Spectral gap of a quantum graph with ten vertices and 18 wires

The wires are BC, BD, CE, CF, DH, EJ, GI of length 1; AB, AE, DG, EH, EI, FH, FJ, GJ of length 2; AG, DF, IJ of length 3. The Hamiltonian is −d²/dx², with ψ continuous and outgoing slopes that add up to zero at each vertex, so λ₁ = 0. Bound the gap λ₂. Then enclose the next levels.

Bounds are rounded outwards (lower ones down, upper ones up). Percentages and ratios come from the printed bounds.

No single cut disconnects the graph, so rearrangement compares it with a ring of the same length 32: λ₂ ≥ π²/256 ≥ 0.0385.

From above, take ψ linear on each wire, with A = 3, B = −6, C = −6, D = −8, E = 1, F = −9, G = 9, H = −10, I = 12, J = 5.

wire | ℓ | ∫ψ′² | ∫ψ | ∫ψ²
AB | 2 | 81/2 | −3 | 18
AE | 2 | 2 | 4 | 26/3
AG | 3 | 12 | 18 | 117
BC | 1 | 0 | −6 | 36
BD | 1 | 4 | −7 | 148/3
CE | 1 | 49 | −5/2 | 31/3
CF | 1 | 9 | −15/2 | 57
DF | 3 | 1/3 | −51/2 | 217
DG | 2 | 289/2 | 1 | 146/3
DH | 1 | 4 | −9 | 244/3
EH | 2 | 121/2 | −9 | 182/3
EI | 2 | 121/2 | 13 | 314/3
EJ | 1 | 16 | 3 | 31/3
FH | 2 | 1/2 | −19 | 542/3
FJ | 2 | 98 | −4 | 122/3
GI | 1 | 9 | 21/2 | 111
GJ | 2 | 8 | 14 | 302/3
IJ | 3 | 49/3 | 51/2 | 229
all | 32 | 3205/6 | −7/2 | 1481

With its mean removed, λ₂ ≤ (3205/6)/(1481 − (−7/2)²/32) = 205120/568557 ≤ 0.3608.

On all such functions, ∫ψ′² − 0.33∫ψ² has the diagonal (0.5633, 2.06, 2.67, 2.063, 2.62, 1.453, 1.453, 1.45, 1.173, 1.453) and the off-diagonals −1.055 for ℓ = 1, −0.61 for ℓ = 2 and −0.4983 for ℓ = 3. Of its pivots 0.563, 1.40, 1.87, 0.931, −1.08, 3.80, 2.24, 1.69, 0.476, 0.869, one is negative, so these functions' gap exceeds 0.33. The rest of a general ψ vanishes at the vertices, adds its energy without a cross term, and costs at least π²/9. By Cauchy–Schwarz, 1/λ₂ ≤ 1/0.33 + 9/π², so λ₂ ≥ 0.2536. Dividing the wires into equal elements, the same two arguments give:

length | nodes | lower | upper | width/upper | time
1 | 24 | 0.3076 | 0.3175 | 3.1% | 1 ms
1/2 | 56 | 0.3090 | 0.3115 | 0.80% | 3 ms
1/4 | 120 | 0.30932 | 0.30994 | 0.20% | 9 ms
1/8 | 248 | 0.30941 | 0.30957 | 0.052% | 50 ms

On a wire of length ℓ, a solution of energy k² is fixed by its end values, which allows an exact count. The number of levels below k² is Σ⌊kℓ/π⌋ plus the number of negative Gaussian pivots of the vertex matrix with diagonal Σ cot kℓ and off-diagonals −1/sin kℓ.

Here every kℓ is below π, so only the pivots count.

k | pivots, A to J | count
0.55627 | 0.888, 2.31, 3.27, 1.32, −5.45, 4.19, 3.81, 2.25, 0.467, 0.00023 | 1
0.55628 | 0.888, 2.31, 3.27, 1.32, −5.46, 4.18, 3.80, 2.25, 0.467, −0.0014 | 2

The count alone gives 0.309436 ≤ λ₂ ≤ 0.309448, and its lower bound is 8.0 times the first one.

The same count encloses the next levels, here beside Friedlander's lower bound (nπ/64)² and the levels ((n − 1)π/32)² of an interval, which are no bound in general.

n | Friedlander | interval | lower | upper
3 | 0.0216 | 0.0386 | 0.3904 | 0.3906
4 | 0.0385 | 0.0867 | 0.6281 | 0.6282
5 | 0.0602 | 0.154 | 0.8155 | 0.8156
6 | 0.0867 | 0.241 | 0.9147 | 0.9148
7 | 0.118 | 0.347 | 1.096 | 1.097
8 | 0.154 | 0.472 | 1.179 | 1.181
9 | 0.195 | 0.617 | 1.296 | 1.298
10 | 0.240 | 0.781 | 1.771 | 1.772
11 | 0.291 | 0.964 | 2.055 | 2.056
12 | 0.346 | 1.17 | 2.173 | 2.174